²¹Ne in the d5/2–s1/2 shell model with a quadrupole force

²¹Ne is modelled as two protons and three neutrons outside an inert ¹⁶O core, in the finite basis of the orbits 0d5/2 and 1s1/2 at ε = 0 and 0.9 MeV. They interact only through the force −0.2 MeV·(r₁r₂/b²)² P₂(cos θ₁₂) between distinct nucleons, for oscillator orbitals of length b. Bound the ground-state energy E, the lowest of 201 levels.

Bounds are rounded outwards (lower ones down, upper ones up). Gaps come from the printed numbers.

Diagonal elements of the interaction V, in MeV:
d5/2–d5/2, J = 0…5: −0.56, −0.37, −0.06, 0.23, 0.28, −0.20
d5/2–s1/2, J = 2, 3: 0.08, −0.40 (T = 0) and −0.08, 0.40 (T = 1)
s1/2–s1/2, J = 0, 1: 0, 0
Between J = 0 pairs in d5/2, s1/2, V ≈ [−0.56, −0.69; −0.69, 0].

Average over all determinants of protons (d5/2)², neutrons (d5/2)³. Pair counts times means of the unrounded V, isospin 0 then 1, are 3.5·(−0.080) + 6.5·0.112 for d5/2–d5/2. With Σε = 0, this centroid gives E ≤ 0.45.

H is the sum over 10 pairs of V + (ε₁ + ε₂)/4, whose lowest eigenvalues, with their (J, T), are at least −0.913 (0, 1), −0.594 (3, 0), −0.585 (1, 0) and −0.370 (2, 1). So E ≥ 10·(−0.913) ≥ −9.13. By Sasaki's bound one pair state holds at most (5 − 1)/2 = 2 pairs, so filling the multiplets gives E ≥ 6·(−0.913) + 4·(−0.594) ≥ −7.86.

Minimizing ⟨H⟩ over two-body density matrices that obey necessary conditions gives a lower bound. Coupled to good angular momentum, the matrix has 16 entries, with ⟨T²⟩ ≥ 3/4. D, Q and G require ⟨O†O⟩ ≥ 0 for O = aa, a†a† and a†a, and T1 and T2 require ⟨O†O + OO†⟩ ≥ 0 for a†a†a† and a†a†a, in blocks labelled by the rank and isospin of O. Where a row's optimum clearly violates a block not yet imposed, one is named.
conditions | blocks, largest size | E ≥ | gap | violated eigenvalue | time
D | 8, 2 | −9.13 | 201% | G(1, 0): −0.99 | 10 ms
DQ | 16, 2 | −9.13 | 201% | G(1, 0): −0.99 | 20 ms
DG | 20, 3 | −4.09 | 43% | T2(3/2, 1/2): −0.18 | 20 ms
DQG | 28, 3 | −4.09 | 43% | T2(3/2, 1/2): −0.18 | 30 ms
+T1 | 40, 6 | −4.09 | 43% | T2(3/2, 1/2): −0.18 | 50 ms
+T2 | 55, 18 | −3.43 | 22% | – | 90 ms
From above, Hartree–Fock (80 ms) gives −1.94 and diagonalization (201 states, 20 ms) gives −2.73. So −3.43 ≤ E ≤ −2.73 MeV, with the lower bound from the +T2 row, whose own certificate isn't printed. Gaps to that upper bound are shares of 3.18 MeV, the trial state's gain below the centroid.

In the trial state, the DQG certificate's squares make up its gap of 1.36 MeV (D 50%, G 50%). Of its 12 G blocks, these matter most. Listed, from unrounded values, are the lowest eigenvalue at the DQ optimum, the MeV lost if the block is dropped, its squares' value in the trial state, and the main transitions in its leading square.
block | eigenvalue | loss | value | transitions
(1, 0) | −0.99 | 1.6 | 0.21 | 99% d5/2→d5/2
(3, 0) | −0.99 | 0.35 | 0.31 | 51% s1/2→d5/2, 32% d5/2→s1/2, 17% d5/2→d5/2
(1, 1) | −0.11 | 0.0056 | 0.10 | 54% d5/2→d5/2, 46% s1/2→s1/2

The orbits' occupations (uncertified), and the number of pairs in the fullest J = 0 isotriplet, with I the total spin:
optimum | d5/2 | s1/2 | pairs | ⟨I²⟩
DQ | 3.97 | 1.03 | 10.00 | −106.6
DQG | 3.98 | 1.02 | 1.12 | 1.1
+T1 | 3.98 | 1.02 | 1.12 | 1.1
+T2 | 4.26 | 0.74 | 1.63 | 0.1
Hartree–Fock | 4.27 | 0.73 | 0.77 | 16.2
diagonalization | 4.21 | 0.79 | 0.99 | 3.8
The +T2 optimum is still no state, as an odd number of nucleons has ⟨I²⟩ ≥ 3/4.

Neighbouring nuclei, with the same H, have these two lower bounds and upper bound:
nucleus | DQG | +T2, proton number fixed exactly | E ≤
¹⁹Ne | −1.80 | −1.51 | −1.38
²⁰Ne | −3.32 | −3.08 | −2.99
²¹Ne | −4.09 | −3.19 | −2.73
²²Ne | −4.26 | −2.90 | −2.79
²³Ne | −3.93 | −1.78 | −1.04
For ²¹Ne itself, fixing the proton number sharpens the result to E ≥ −3.19 MeV. Removing a neutron from ²¹Ne changes E by −0.35 to 0.20 MeV. E(²⁰Ne) + E(²²Ne) − 2E(²¹Ne) is between −0.52 and 0.60, which leaves its sign open.